O(3) quantum rotors on the trellis lattice

Each site of the infinite trellis lattice (the 3.3.3.4.4 tiling, of ladders joined by zigzag bonds) has a unit vector n with 3 components, whose squared angular momentum L² has levels l(l + 1). A site has 2 leg bonds, 1 rung bond and 2 zigzag bonds.
H = ½ Σ L_i² − 5 Σ_leg n_i·n_j − (5/4) Σ_rung n_i·n_j − 5 Σ_zigzag n_i·n_j.
Bound the ground-state energy per site, e.

Bounds are rounded outwards (lower ones down, upper ones up). Gaps come from the printed bounds.

Write the coupling as −(85/8)n·γn, where the matrix γ has 4/17 on leg bonds, 1/17 on rung bonds and 4/17 on zigzag bonds. Then −1 ≤ γ ≤ 1, and dropping L² gives e ≥ −85/8. Next give each bond the share |γ_ij| of its ends' kinetic energy. Its ground state is rotation invariant, and there it is |γ_ij| times the pendulum L² − (85/4) cos θ, with cos θ = n_i·n_j, which is tridiagonal on the zonal harmonics C_l, since cos θ C_l = ((l + 1)C_(l+1) + l C_(l−1))/(2l + 1). Its off-diagonal entries are negative, so putting any positive numbers in place of the C_l bounds it by the least ratio of a row's value to its C_l. Successive ratios C_l/C_(l−1) = 0.717, 0.52, 0.384, 0.29, 0.226, 0.215, 1, 1, … give at least −15.25. The shares add up to ½ per site, so e ≥ −7.625.

Completing a square gives L_i² ≥ div F_i − F_i² for any tangent field F_i. For a matrix B = b(γ), let F_i be the part of (Bn)_i tangent to the sphere, and s = n_i·(Bn)_i. Then L_i² ≥ 2(B_ii − s) + s² − (Bn)_i², and s² − 2s ≥ −1. What is left of H is a quadratic form in unit vectors, which its extreme eigenvalue bounds, so
e ≥ tr b − 1/2 − ½ max(b² + (85/4)γ),
with the trace taken per site and the maximum over −1 ≤ γ ≤ 1. Closed walks, with steps u = 4/17, v = 1/17 and w = 4/17, give tr γ² = 2u² + v² + 2w² = 65/289, tr γ³ = 6uw² = 384/4913, tr γ⁴ = 6u⁴ + 12u²v² + 24u²w² + v⁴ + 8v²w² + 6w⁴ = 33/289 and tr γ⁵ = 60u³w² + 40uv²w² + 40uw⁴ ≈ 0.0739, while tr γ = 0.
b = 3.53 − 3.01γ has tr b = 3.53 and b² + (85/4)γ = 12.4609 − 0.0006γ + 9.0601γ² ≤ 21.522, so e ≥ −7.731.
b = 4.56 − 2.78γ − 1.56γ² has tr b ≈ 4.20913 and b² + (85/4)γ = 20.7936 − 4.1036γ − 6.4988γ² + 8.6736γ³ + 2.4336γ⁴ ≤ 21.299, so e ≥ −6.941.
b = 4.6 − 2.44γ − 1.26γ² − 0.74γ³ has tr b ≈ 4.25877 and b² + (85/4)γ = 21.16 − 1.198γ − 5.6384γ² − 0.6592γ³ + 5.1988γ⁴ + 1.8648γ⁵ + 0.5476γ⁶ ≤ 21.276, so e ≥ −6.880.
The spherical model's b = √(21.25 − (85/4)γ) has tr b ≥ 4.3950 by Gauss quadrature, so e ≥ −6.730, which is the spin-wave energy less 1/2.

From above, independent rotors with |ψ|² = exp(κ cos θ) have ⟨cos θ⟩ = m(κ) = coth κ − 1/κ and energy ¼κm − (85/8)m². At κ = 8.7, m = 0.88506 and e ≤ −6.397. If |ψ|² is the distribution of the directions of correlated Gaussian vectors, the bound is only −5.264.

The table collects the lower bounds, by the degree of b. Gaps to −6.397 are relative to the best trial state's zero-point energy, −6.397 + 85/8 = 4.228.
method | e ≥ | gap | seconds
single bonds | −7.625 | 29% | –
degree 1 | −7.731 | 32% | 0.005
degree 2 | −6.941 | 13% | 0.01
degree 3 | −6.880 | 11% | 0.009
degree 5 | −6.786 | 9.2% | 0.02
degree 8 | −6.745 | 8.2% | 0.09
square root | −6.730 | 7.9% | 0.1
So −6.730 ≤ e ≤ −6.397. Second-order perturbation theory gives −(25 + 1/2 × 25/16 + 25)/6 ≈ −8.464, below the proved floor. Spin waves give −85/8 + 4.395 ≈ −6.23, above a trial state.

With the coupling scaled, and the better lower bound's gap relative to the size of the upper bound:
factor | e ≥ (bonds) | e ≥ (square root) | e ≤ | state | gap
1/8 | −0.451 | −0.275 | −0.124 | Gaussian | 122%
1/4 | −1.291 | −0.959 | −0.746 | product | 29%
1/2 | −3.269 | −2.705 | −2.439 | product | 11%
2 | −16.91 | −15.54 | −15.10 | product | 2.9%
4 | −36.28 | −34.21 | −33.65 | product | 1.7%
16 | −157.30 | −152.92 | −151.93 | product | 0.65%